Temple and Schur bounds for Fe₄ as a sulfide-bridged cubane

Sites 1, 3 are Fe²⁺ (s = 2); sites 2, 4 are Fe³⁺ (s = 5/2). H = Σ J Sᵢ·Sⱼ over 6 bonds (model values, cm⁻¹):
J = 330 on 2–4
J = 100 on 1–2, 1–4, 3–4
J = 90 on 2–3
J = 45 on 1–3
Bound E(S), the lowest energy of total spin S, and find the ground state's spin.

Bounds are rounded outwards (lower ones down, upper ones up), and the squared elements w and the terms of Schur's sum are rounded up. Errors and differences come from the printed numbers.

With S(…) summing spins, H is H₀ = 45 S₁·S₃ + 330 S₂·S₄ + 100 S(1,3)·S(2,4) plus V = −10 S₂·S₃. If S(1,3) and S(2,4) have spins a and b, H₀ has Kambe's levels ε = −27.5 a(a+1) + 115 b(b+1) + 50 S(S+1) − 3157.5. Also −10 S₂·S₃ ≥ −10×(5/2)×2 = −50.

By Weyl, a sector's nth level is at least its nth ε − 50; ρ is this bound for n = 2. Its first Kambe state has ⟨H⟩ = η ≥ E, where each bond of V adds J × projection factors × the dot product of the groups it joins. V's squared elements w to other states follow from 6j symbols, and only nonzero ones are listed. Temple gives E ≥ η − Σw/(ρ − η) if η < ρ. The Schur complement gives E ≥ L if L < ρ and Σ w/(ε − 50 − L) ≤ η − L.

S = 0, 5 multiplets: (a, b) = (0, 0) at ε = −3157.5, (1, 1) at −2982.5, (2, 2) at −2632.5, (3, 3) at −2107.5, …
  η = −3157.5 + 0 = −3157.5, and ρ = −3032.5.
  To (1, 1) at −2982.5: w = 10²×35/2 = 1750
  Temple: E ≥ −3157.5 − 1750/125 ≥ −3171.50.
  Schur: L = −3170.21 works, as 1750/137.71 ≤ 12.708 ≤ 12.71.

S = 1, 13 multiplets: (a, b) = (1, 0) at ε = −3112.5, (2, 1) at −2992.5, (1, 1) at −2882.5, (0, 1) at −2827.5, …
  η = −3112.5 + 0 = −3112.5, and ρ = −3042.5.
  To (2, 1) at −2992.5: w = 10²×245/24 < 1020.9
  To (1, 1) at −2882.5: w = 10²×35/24 < 145.84
  To (0, 1) at −2827.5: w = 10²×35/6 < 583.34
  Temple: E ≥ −3112.5 − 1750.08/70 ≥ −3137.51.
  Schur: L = −3127.58 works, as 1020.9/85.08 + 145.84/195.08 + 583.34/250.08 ≤ 11.9993 + 0.7476 + 2.3327 = 15.0796 ≤ 15.08.

Diagonalization certifies −3166.8432 ≤ E(0) ≤ −3166.8431. Errors from that upper end, relative to η − E ≈ −3157.5 + 3166.8431 = 9.3431, with Schur and Ritz keeping the lowest Kambe states exactly:
  Weyl: ≥ −3207.5 (435%)
  Temple: ≥ −3171.50 (50%)
  1 state: ≥ −3170.21 (36%), ≤ −3157.5 (100%)
  2 states: ≥ −3166.857 (0.15%), ≤ −3166.747 (1.0%)
  3 states: ≥ −3166.8433 (<0.01%), ≤ −3166.8430 (<0.01%)
Second-order perturbation theory, −3157.5 − 1750/175 ≈ −3167.50, is too low by 7.0% of η − E.

For other spins Weyl gives E(2) ≥ −3072.5 from (2, 0), E(3) ≥ −2937.5 from (3, 0), E(4) ≥ −2757.5 from (4, 0), and no less for the rest. So S = 0 is lowest, by between −3127.58 + 3166.8431 = 39.2631 and −3112.5 + 3166.8432 = 54.3432 cm⁻¹.